H₂⁺ at a bond length of 4 in a spheroidal cavity, lowest πu state: bounding the mean inverse distance from a nucleus from both sides by a moment bootstrap

An electron moves around two fixed nuclei on the z axis: A, of charge 1, at z = −2, and B, of charge 1, at z = 2. Its distances are a from A and b from B. A hard wall confines it to a + b ≤ 8. E is the lowest level with angular momentum 1 about the z axis. In atomic units, without the constant Coulomb energy between A and B,
  H = −∇²/2 + V, with V = −1/a − 1/b.
Take it as known from a trial state that E ≤ −0.005452. The trial state's other means are not bounds, however. The task is to bound the mean inverse distance from a nucleus in the exact state, without a basis set.

The configurations are |a − b| ≤ 4 ≤ a + b ≤ 8. Let c = (a² + b² − 16)/(2ab), the cosine of the angle between the directions to A and B. The lowest state is unique and has no nodes beyond those that its symmetry forces, so it is χ times a function of a and b that is symmetric in a and b, where χ = x + iy. As ∇²χ = 0, ∇²(χf) = χΔf, where Δf = ∇²f + 2∇χ·∇f/χ. Then
  |∇a|² = 1, |∇b|² = 1, ∇a·∇b = c, Δa = 4/a, Δb = 4/b.
The quantity to bound is the mean of O = 1/(2a) + 1/(2b). In the trial state, which comes from a large variational calculation, this mean is about 0.41 (computed).

Let ψ be the lowest state, ⟨X⟩ the mean of X with weight |ψ|², and g = ∇ ln(ψ/χ). For any function f, ⟨f(H − E)⟩ = 0, which after integrating by parts reads
  ⟨f|g|²/2 + f(V − E) − Δf/4⟩ = 0.
For any vector field Y, integrating by parts gives
  ⟨Y·g + div Y/2⟩ = 0,
where div includes the weight |χ|², so that div(h∇v) = ∇h·∇v + hΔv. Here Y and ∇f must stay bounded near the charges, have no jumps, and grow at most like a power, so that no boundary term is left. The bootstrap keeps a few of these identities, forgets that they come from a wave function, and allows any probability distribution of the configuration and of g that satisfies them. The bound is the most extreme mean of any allowed distribution. An identity that this distribution already satisfies can't improve it alone. One that it violates may not either, if other distributions tie with it. To prove a bound, add the identities with multipliers, so that f and Y become sums. Completing the square in g gives
  ⟨f(V − E) − Δf/4 + div Y/2 − |Y|²/(2f)⟩ ≤ 0, provided that f ≥ 0.
As f ≥ 0, this stays true with E raised to −0.005452. Call the function in these brackets U. Then if O + U ≥ C everywhere, ⟨O⟩ ≥ C, and if O − U ≤ C everywhere, ⟨O⟩ ≤ C. “Proved” means that this was verified rigorously for all configurations by Bernstein subdivision. Proved bounds are rounded outwards. Limits are for ε → 0⁺, and a vanishing probability can still add to a mean that is large there. The distributions are rounded, so they meet even the kept identities only to within about 3% of their terms.

Each round scans a list of 16 simple identities for single additions, taking each f with its matching Y. It also looks for groups, by adding all the identities up to some degree and, if they gain, dropping the least useful in turn. It sets aside additions that gain too little, are numerically doubtful, or would bring more than 6 new identities or 14 in all. Of the rest it keeps the one with the largest estimate of ln(old gap/new gap)/(n + 1), even if another has a better bound. Here n is the number of identities added, and the gap is to the trial state's mean of O. Any other additions shown are picked afterwards, and only if their bounds are worse and don't nearly tie. The tests on the distributions also come afterwards, and play no part in the choice.

First the lower bound. Start with (1) and (2):
  (1) f = 1: ⟨|g|²⟩/2 − ⟨1/a⟩ − ⟨1/b⟩ − E = 0.
  (2) Y = ∇a + ∇b: ⟨∇a·g⟩ + ⟨∇b·g⟩ + 2⟨1/a⟩ + 2⟨1/b⟩ = 0.
These alone give nothing beyond the range of O itself (computed).

Round 1. Some of the candidate identities:
  (3) f = a + b: ⟨(a + b)|g|²⟩/2 − ⟨1/a⟩ − ⟨1/b⟩ − 2 − ⟨a/b⟩ − ⟨b/a⟩ − E⟨a + b⟩ = 0.
  (4) Y = a∇a + b∇b: ⟨a∇a·g⟩ + ⟨b∇b·g⟩ + 5 = 0.
  (5) Y = a∇b + b∇a: ⟨b∇a·g⟩ + ⟨a∇b·g⟩ + 2⟨a/b⟩ + 2⟨b/a⟩ + ⟨c⟩ = 0.
Adding identities to those kept so far would give (computed):
  (3): ⟨O⟩ ≥ 0.286
  (4): ⟨O⟩ ≥ 0.266
  (5): ⟨O⟩ ≥ 0.259
Keep (3). With f = 0.56 − 0.07a − 0.07b and Y = 0, ⟨O⟩ ≥ 0.285 is proved.

Round 2. Some of the candidate identities:
  (6) f = ab: ⟨ab|g|²⟩/2 − ⟨a/b⟩ − ⟨b/a⟩ − ⟨a⟩ − ⟨b⟩ − ⟨c⟩/2 − E⟨ab⟩ = 0.
  (7) f = a² + b²: ⟨(a² + b²)|g|²⟩/2 − 5 − ⟨a²/b⟩ − ⟨a⟩ − ⟨b²/a⟩ − ⟨b⟩ − E⟨a² + b²⟩ = 0.
  (8) Y = a²∇a + b²∇b: ⟨a²∇a·g⟩ + ⟨b²∇b·g⟩ + 3⟨a⟩ + 3⟨b⟩ = 0.
Adding identities to those kept so far would give (computed):
  (6) and (7): ⟨O⟩ ≥ 0.309
  (8): ⟨O⟩ ≥ 0.290
  (5): ⟨O⟩ ≥ 0.288
  (4): ⟨O⟩ ≥ 0.290
Keep (6) and (7). Leaving one of them out would give, for example (computed):
  (6) alone: ⟨O⟩ ≥ 0.291
  (7) alone: no gain (meaning under about 1% of what is left to gain)
With f = −1 + 0.37a + 0.37b − 0.03a² − 0.06ab − 0.03b² and Y = 0.04∇a + 0.04∇b, ⟨O⟩ ≥ 0.307 is proved.
One more round was tried, but did not end in a better proved bound.

Now the upper bound. Start with (1) and (2).
With f = 0.5 and Y = 0.5∇a + 0.5∇b, ⟨O⟩ ≤ 1 is proved.
The allowed distribution with the largest ⟨O⟩ is about this one (computed), which no wave function has:
  probability 1 at a = 6, b = 2 (at the wall, on the axis, on the side of B), with g = −∇a − ∇b
  probability 1.3ε at a = 4 + ε, b = ε (at B), with g = −∇a − ∇b

Round 1. Some of the candidate identities, tested on this distribution with E = −0.005452:
  (4) as above.
    Here the left side is −12.0 − 4.0 + 5.0 ≈ −11.0.
  (3) as above.
    Here the left side is 16.0 − 0.2 − 1.8 − 2.0 − 8.2 − 0.3 + 0.04 ≈ 3.5.
  (5) as above.
    Here the left side is −4.0 − 12.0 + 16.4 + 0.7 + 1.0 ≈ 2.1.
Adding identities to those kept so far would give (computed):
  (5): ⟨O⟩ ≤ 0.73
  (3) and (4): ⟨O⟩ ≤ 0.47
Keep (3) and (4). Leaving one of them out would give, for example (computed):
  (4) alone: ⟨O⟩ ≤ 0.57
  (3) alone: no gain
With f = 0.89 − 0.1a − 0.1b and Y = (0.5 − 0.1a)∇a + (0.5 − 0.1b)∇b, ⟨O⟩ ≤ 0.475 is proved.
The allowed distribution with the largest ⟨O⟩ is about this one (computed), which no wave function has:
  probability 0.85 at a = 4.03, b = 1.31 (on the side of B), with g = −0.27∇a − 1.04∇b
  probability 0.15 at a = 5.5, b = 2.5 (at the wall, on the side of B), with g = 0.56∇a − 2.78∇b

Round 2. Some of the candidate identities, tested on this distribution with E = −0.005452:
  (5) as above.
    Here the left side is −1.08 − 5.68 + 5.89 + 0.69 + 0.27 ≈ 0.09.
  (7) as above.
    Here the left side is 25.3 − 5.0 − 12.4 − 4.3 − 0.5 − 1.5 + 0.1 ≈ 1.7.
  (9) Y = a²∇b + b²∇a: ⟨b²∇a·g⟩ + ⟨a²∇b·g⟩ + 2⟨a²/b⟩ + 2⟨b²/a⟩ + ⟨ac⟩ + ⟨bc⟩ = 0.
    Here the left side is −2.1 − 25.8 + 24.7 + 1.1 + 1.2 + 0.5 ≈ −0.4.
  (8) as above.
    Here the left side is −13.3 − 3.8 + 12.8 + 4.5 ≈ 0.2.
  (10) Y = ab∇a + ab∇b: ⟨ab∇a·g⟩ + ⟨ab∇b·g⟩ + ⟨a(5 + c)⟩/2 + ⟨b(5 + c)⟩/2 = 0.
    Here the left side is −5.2 − 9.8 + 11.3 + 4.0 ≈ 0.3.
  (6) as above.
    Here the left side is 8.72 − 2.94 − 0.34 − 4.25 − 1.49 − 0.13 + 0.04 ≈ −0.39.
Adding identities to those kept so far would give (computed):
  (5), (7), (8), (9) and (10): ⟨O⟩ ≤ 0.446
  (6) and (10): ⟨O⟩ ≤ 0.470
  (5): no gain
  (10): no gain
Keep (5), (7), (8), (9) and (10). Leaving one of them out would give, for example (computed):
  (5), (7), (8) and (9) alone: ⟨O⟩ ≤ 0.454
  (5), (7), (9) and (10) alone: ⟨O⟩ ≤ 0.452
With f = 1.217 − 0.31a − 0.31b + 0.04a² + 0.04b² and Y = (0.459 − 0.083a − 0.13b + 0.01a² − 0.013ab + 0.03b²)∇a + (0.459 − 0.13a − 0.083b + 0.03a² − 0.013ab + 0.01b²)∇b, ⟨O⟩ ≤ 0.448 is proved.

Round 3. Some of the candidate identities:
  (11) f = a³ + b³: ⟨(a³ + b³)|g|²⟩/2 − 9⟨a⟩/2 − 9⟨b⟩/2 − ⟨a³/b⟩ − ⟨a²⟩ − ⟨b³/a⟩ − ⟨b²⟩ − E⟨a³ + b³⟩ = 0.
  (12) Y = a³∇b + b³∇a: ⟨b³∇a·g⟩ + ⟨a³∇b·g⟩ + 2⟨a³/b⟩ + 2⟨b³/a⟩ + 3⟨a²c⟩/2 + 3⟨b²c⟩/2 = 0.
  (13) Y = a³∇a + b³∇b: ⟨a³∇a·g⟩ + ⟨b³∇b·g⟩ + 7⟨a²⟩/2 + 7⟨b²⟩/2 = 0.
  (14) f = a²b + ab²: ⟨(a²b + ab²)|g|²⟩/2 − ⟨a²/b⟩ − 5⟨a⟩/2 − ⟨b²/a⟩ − 5⟨b⟩/2 − ⟨a²⟩ − 2⟨ab⟩ − ⟨ac⟩ − ⟨b²⟩ − ⟨bc⟩ − E⟨a²b + ab²⟩ = 0.
  (15) Y = a²b∇b + ab²∇a: ⟨ab²∇a·g⟩ + ⟨a²b∇b·g⟩ + 5⟨a²⟩/2 + 5⟨b²⟩/2 + 2⟨abc⟩ = 0.
  (16) Y = a²b∇a + ab²∇b: ⟨a²b∇a·g⟩ + ⟨ab²∇b·g⟩ + 6⟨ab⟩ + ⟨a²c⟩/2 + ⟨b²c⟩/2 = 0.
Adding identities to those kept so far would give (computed):
  (11), (12) and (13): ⟨O⟩ ≤ 0.429
  (14), (15) and (16): ⟨O⟩ ≤ 0.443
  (6): ⟨O⟩ ≤ 0.445
  (13): ⟨O⟩ ≤ 0.443
Keep (11), (12) and (13). Leaving one of them out would give, for example (computed):
  (11) and (12) alone: ⟨O⟩ ≤ 0.431
  (11) and (13) alone: ⟨O⟩ ≤ 0.431
With f = 1.875 − 0.614a − 0.614b + 0.135a² + 0.135b² − 0.01a³ − 0.01b³ and Y = (0.447 − 0.098a − 0.108b + 0.022a² − 0.017ab + 0.034b² − 0.0017a³ − 0.002b³)∇a + (0.447 − 0.108a − 0.098b + 0.034a² − 0.017ab + 0.022b² − 0.002a³ − 0.0017b³)∇b, ⟨O⟩ ≤ 0.4298 is proved.
One more round was tried, but did not end in a better proved bound.

Together, 0.307 ≤ ⟨O⟩ ≤ 0.4298.